Gap between bands −2 and −1 in the continuum model of graphene twisted by 1°

Write wave vectors in the basis of two unit moiré reciprocal vectors, the second 60° anticlockwise of the first, so that G has integer entries and K = (1/3, 1/3). In one valley and in meV, layer 1 has 300 σ·p with p = k + G + K, and layer 2 has 300 σ·p with p = k + G − K. Tunnelling from 2 to 1 is T = Σ (80 + 100 σ·n) exp(iq·r), over q = (−1/3, −1/3), (2/3, −1/3), (−1/3, 2/3), where n is q's direction turned anticlockwise by 90°. Number the bands in order as …, −1, 1, …, continuing from the bare cones. Bound Δ = min E₋₁(k) − max E₋₂(k).

Bounds, including those on ‖W‖ and |k| below, are rounded outwards (lower ones down, upper ones up). Percentages and bounds on Δ come from the printed numbers.

T is 80 times one sum of three phases on its diagonal, and 100 times two others off it, and the three sums' squared sizes add up to 9. So W, which is all of H but the kinetic term, has ‖W‖ ≤ 3√(80² + 100²) ≤ 385.

H has no lowest level, so a truncated matrix A gives no bound by itself. In the window |E| < 110, and for |k| ≤ 0.578, an omitted wave keeps a margin d = 300(|G ± K| − 0.578) − 385 − 110. If every d is positive, the omitted block of H − E has an inverse between ±1/d, even while W is being switched on. So by the Schur complement, with N states kept, bands −2 and −1 lie between levels N/2 − 1 and N/2 of A − R and the same levels of A + R, where R = Σ W|p⟩⟨p|W/d over the omitted states. A bound counts only if it falls inside the window. Where a coarse search puts the edges:

states | least d | E₋₂ at Γ, in A | certified | E₋₁ at M′, in A | certified
24 | 300(√(7/3) − 0.578) − 495 ≈ −210 | −27.60 | no bound | −0.16 | no bound
48 | 300(√(13/3) − 0.578) − 495 ≈ −44 | −26.29 | no bound | −1.90 | no bound
108 | 300(√(25/3) − 0.578) − 495 ≈ 198 | −26.236 | [−26.281, −26.189] | −0.34 | [−0.66, 0.00]
168 | 300(√(37/3) − 0.578) − 495 ≈ 385 | −26.236 | [−26.237, −26.234] | −0.330 | [−0.336, −0.323]

In A, E₋₂ is too low with 24 or 48 states, and E₋₁ is too low with 48 states and too high with 24 states. Threefold rotations leave 1/3 of the zone, a polygon with corners Γ = (0, 0), M′ = (1/2, −1/2), M = (0, 1/2), K′ = (2/3, −1/3) and K = (1/3, 1/3).

k | bare cones | E₋₂ | E₋₁
Γ | −173, −173 | [−26.3, −26.2] | [−0.3, −0.2]
M′ | −87, −87 | [−88.3, −88.2] | [−0.4, −0.3]
K | −173, 0 | [−84.3, −84.2] | [−0.1, 0.1]
K′ | −173, 0 | [−84.3, −84.2] | [−0.1, 0.1]

A is affine in k. On a triangle, the top Ritz value of A + R in the centre's states up to band −2 is convex, and so greatest at a corner. Six triangles give E₋₂ ≤ −0.6:

corners | top Ritz value there
Γ, M, (1/6, 1/6) | −0.6, −83.8, −57.0
Γ, (1/3, −1/6), K | −1.9, −40.8, −68.3
Γ, M′, (1/3, −1/6) | −0.6, −83.8, −57.0
(1/6, 1/6), M, K | −59.2, −83.6, −78.0
(1/3, −1/6), M′, K′ | −59.2, −83.6, −78.0
(1/3, −1/6), K′, K | −52.8, −69.4, −56.9

For E₋₁, add to A − R a large multiple of the projector on the centre's states up to band −2. By its rank, the least eigenvalue is still at most the level that bounds E₋₁. That is concave, and so least at a corner. Six triangles give E₋₁ ≥ −22.9, as the worst cell keeps the better bound that the same test gave on a larger cell, from which it was cut:

corners | least eigenvalue there | bound kept from a larger cell
Γ, M, (1/6, 1/6) | −18.6, −10.6, −3.8 | –
Γ, (1/3, −1/6), K | −19.2, −15.1, −20.8 | –
Γ, M′, (1/3, −1/6) | −18.6, −10.6, −3.8 | –
(1/6, 1/6), M, K | −4.4, −6.6, −5.8 | –
(1/3, −1/6), M′, K′ | −4.4, −6.6, −5.8 | –
(1/3, −1/6), K′, K | −8.0, −14.1, −26.2 | −22.9 on Γ, K′, K

Conversely, E₋₂ ≥ −24.64 at about (0.036, 0.005), found by the bisection below, and E₋₁ ≤ −0.323 at M′, so Δ ≤ 24.317. The slack is the distance to that, as a share of its size. Now bisect the worst cell repeatedly, each half keeping its parent's bound if that is better.

triangles | max E₋₂ ≤ | min E₋₁ ≥ | Δ ≥ | slack | time
6 + 6 | −0.6 | −22.9 | −22.3 | 192% | 0.4 s
24 + 24 | −23.9 | −7.3 | 16.6 | 32% | 2.1 s
100 + 100 | −24.5 | −2.0 | 22.5 | 7.5% | 9.0 s
100 + 400 | −24.59 | −0.61 | 23.98 | 1.4% | 27 s

So 23.98 ≤ Δ ≤ 24.317 meV. Discarding the cells whose bounds rule them out puts the maximum within 0.041 of (0.036, 0.005), up to symmetry.